Exact dimer ground states of a spin-(½, ½, 1, 1) chain with two dimers per cell

Each cell n ∈ ℤ has spins aₙ, bₙ, cₙ and dₙ of lengths ½, ½, 1 and 1 (ħ = 1), in that order. With Tₙ = aₙ + bₙ and Uₙ = cₙ + dₙ,

H = D + λV, D = Σₙ [0.5 Tₙ² + 0.5 Uₙ²], V = Σₙ [dₙ·Tₙ₊₁ + cₙ·Tₙ + 2 cₙ₊₁·Uₙ].

Singlets on these dimers have energy 0. Bracket the range −λ₋ ≤ λ ≤ λ₊ in which no state is lower.

Bounds are rounded outwards (lower ones down, upper ones up). Percentages come from the printed bounds.

If C is a spin, or a sum of spins, outside a dimer of total spin T, and has length at most ℓ, then −r T²/2 ≤ C·T ≤ ℓ T²/2, with r = 1 for ℓ = ½ and ℓ + 1 otherwise, the triplet being the worst case. H ≥ 0 as long as each dimer's term in D pays for its terms in λV.

For λ > 0, the terms of V, grouped by dimer, obey (dₙ₋₁ + cₙ)·Tₙ ≥ −3 Tₙ²/2 and 2 cₙ₊₁·Uₙ ≥ −4 Uₙ²/2, so λ₊ ≥ 1/4. H is also the sum of the translates of

0.5 T₂² + 0.375 U₁² + 0.125 U₂² + λ[d₁·T₂ + c₂·T₂ + 2 c₂·U₁],

which on c₁…d₂ first turns negative at |λ| = 0.4835 for total spin 0, 0.2751 for 1, 0.4299 for 2 and 0.6086 for 3 (and no sooner for any other), so λ₊ ≥ 0.275.

Any state with ⟨λV⟩ < 0 wins once |λ| > ⟨D⟩/|⟨V⟩|. Trial states that gained little or nothing are left out. As a product state that repeats every cell, couple a₁ with b₁ to a singlet, so that ⟨a₁·b₁⟩ = −3/4; couple d₁ with c₂ to a singlet, so that ⟨d₁·c₂⟩ = −2. Per cell this has ⟨D⟩ = 2 and ⟨V⟩ = −4, so λ₊ ≤ 1/2. Matrix-product states of bond dimension χ give λ₊ ≤ 0.8971/2.2285 ≤ 0.4026 (χ = 4), 0.7497/2.0479 ≤ 0.3661 (χ = 8) and 0.7149/2.0267 ≤ 0.3528 (χ = 16). Sharing each term among its copies in a cluster, equally or optimally, gives these lower bounds on λ₊:

best cluster tried of each length | equal shares | optimized | short of 0.3528 by | time
c₁…c₂ | 0.2499 | 0.2499 | 29% | 0.02 s
c₁…d₂ | 0.2499 | 0.275 | 22% | 0.03 s
b₁…d₂ | 0.2499 | 0.275 | 22% | 0.07 s
a₁…d₂ | 0.2499 | 0.275 | 22% | 0.1 s
c₁…c₃ | 0.2499 | 0.324 | 8.2% | 1 s
b₁…c₃ | 0.2499 | 0.324 | 8.2% | 8 s

So 0.324 ≤ λ₊ ≤ 0.3528. The lower bound comes from the row c₁…c₃, and the upper from the state with χ = 16, by separate certificates that are not printed.

For λ < 0, the terms of −V, grouped by dimer, obey −(dₙ₋₁ + cₙ)·Tₙ ≥ −2 Tₙ²/2 and −2 cₙ₊₁·Uₙ ≥ −2 Uₙ²/2, so λ₋ ≥ 1/2.

As a product state that repeats every cell, point a₁, b₁, c₁, d₁ up. Per cell this has ⟨D⟩ = 4 and ⟨V⟩ = 6, so λ₋ ≤ 2/3. Matrix-product states give λ₋ ≤ 3.5811/5.5071 ≤ 0.6503 (χ = 1), 2.9738/4.7995 ≤ 0.6197 (χ = 4), 2.3335/3.9088 ≤ 0.597 (χ = 8), 0.6982/1.2768 ≤ 0.5469 (χ = 16) and 0.6664/1.2230 ≤ 0.5449 (χ = 32). Clusters give these lower bounds on λ₋:

best cluster tried of each length | equal shares | optimized | short of 0.5449 by | time
c₁…c₂ | 0.4999 | 0.4999 | 8.3% | 0.03 s
b₁…c₂ | 0.4999 | 0.4999 | 8.3% | 0.03 s
a₁…c₂ | 0.444 | 0.4999 | 8.3% | 0.05 s
d₁…c₃ | 0.4999 | 0.4999 | 8.3% | 0.1 s
c₁…c₃ | 0.4999 | 0.511 | 6.2% | 1 s
b₁…c₃ | 0.4999 | 0.511 | 6.2% | 8 s

So 0.511 ≤ λ₋ ≤ 0.5449. The lower bound comes from the row c₁…c₃, and the upper from the state with χ = 32, by separate certificates that are not printed.